The best order of 4 unequal screened charges in a linear harmonic trap

4 classical particles move on the x axis: 1 of kind A (charge q = 4, trap energy 2x²), 2 of kind B (charge q = 6, trap energy 3x²) and 1 of kind C (charge q = 9, trap energy 4.5x²). A pair at distance r adds qq′ exp(−r)/r. Find the order in the ground state, and enclose its energy E₀.

Bounds, including the cost of other orders, are rounded outwards (lower ones down, upper ones up), and the closest rival's energy down and its slack up. Percentages come from the printed bounds.

Clusters first. Write each trap energy as kx²/2. The k total 25, so Lagrange's identity bounds the trap energy below by Σ_pairs kk′r²/50, and each pair can be minimized alone.
pair | number | energy | best r | minimum
AB | 2 | (12/25)r² + 24 exp(−r)/r | 2.112 | 3.5160
AC | 1 | (18/25)r² + 36 exp(−r)/r | 2.112 | 5.2740
BB | 1 | (18/25)r² + 36 exp(−r)/r | 2.112 | 5.2740
BC | 2 | (27/25)r² + 54 exp(−r)/r | 2.112 | 7.9110
So E₀ ≥ 33.40. The sum of a triple's three such pair energies has the minimum (certified as below) ABB 15.663 (×1), ACB 20.467 (×2), BCB 26.470 (×1). Each pair lies in 2 triples, and dividing the total by 2 gives E₀ ≥ 41.53.

In a fixed order each pair energy is convex in x′ − x, so it lies above its tangent at trial positions, a constant force qq′ e⁻ʳ(1 + r)/r². The particles then decouple. With G the net force on one from the others, minimizing kx²/2 − Gx gives E ≥ E_trial − Σ (kx − G)²/(2k) for that whole order. Take ABCB at −2.38, −1.06, 0.42, 2.01. For each later particle, a row gives the distance, the pair energy and the force on that particle.
A₁ | 1.32, 4.85701, 8.537 | 2.8, 0.78184, 1.061 | 4.39, 0.06779, 0.083
B₂ | 1.48, 8.3057, 13.918 | 3.07, 0.54435, 0.722
C₃ | 1.59, 6.92578, 11.282
particle | G | kx | slack
A₁ | −9.681 | −9.52 | 0.00324
B₂ | −6.103 | −6.36 | 0.00550
C₃ | 3.697 | 3.78 | 0.000383
B₄ | 12.087 | 12.06 | 6.08×10⁻⁵
The rows' pair energies sum to 5.70664 + 8.85005 + 6.92578, and the trap adds 27.61370. The minimum for ABCB is therefore in [49.0869, 49.0962].

trial for ABCB | lower | upper | gap/E₀
equal spacing 1.5 from −2.55, matched to the equilibrium | 46.6 | 49.6 | 6.1%
equilibrium rounded to 0.1 | 48.92 | 49.13 | 0.43%
equilibrium rounded to 0.01 | 49.0869 | 49.0962 | 0.019%
equilibrium rounded to 0.001 | 49.09523 | 49.09536 | 0.00026%
Measured from the final upper bound, the cluster bounds leave 32% and 15%.

The closest rival, ACBB, taken at −2.31, −0.8, 0.67, 2.07, has the unbalanced forces −0.145, 0.324, −0.152, −0.027, so it can't go below its energy less its slack, 49.352 − 0.011 = 49.341. Certifying all 6 orders (up to reflection) at their equilibria, in interval arithmetic, took under 0.01 s.
rank | order | spacings | E, at least
1 | ABCB | 1.33, 1.48, 1.59 | 49.09534
2 | ACBB | 1.52, 1.46, 1.40 | 49.351
3 | BACB | 1.24, 1.31, 1.59 | 50.29
4 | ABBC | 1.32, 1.29, 1.50 | 50.88
5 | BABC | 1.22, 1.13, 1.49 | 52.16
6 | BBAC | 1.38, 1.13, 1.33 | 52.27
The first equilibrium's energy is at most 49.09535. So 49.09534 ≤ E₀ ≤ 49.09535, and the ground state is ABCB. Any inequivalent order costs at least 0.25 more, about 0.51% of E₀.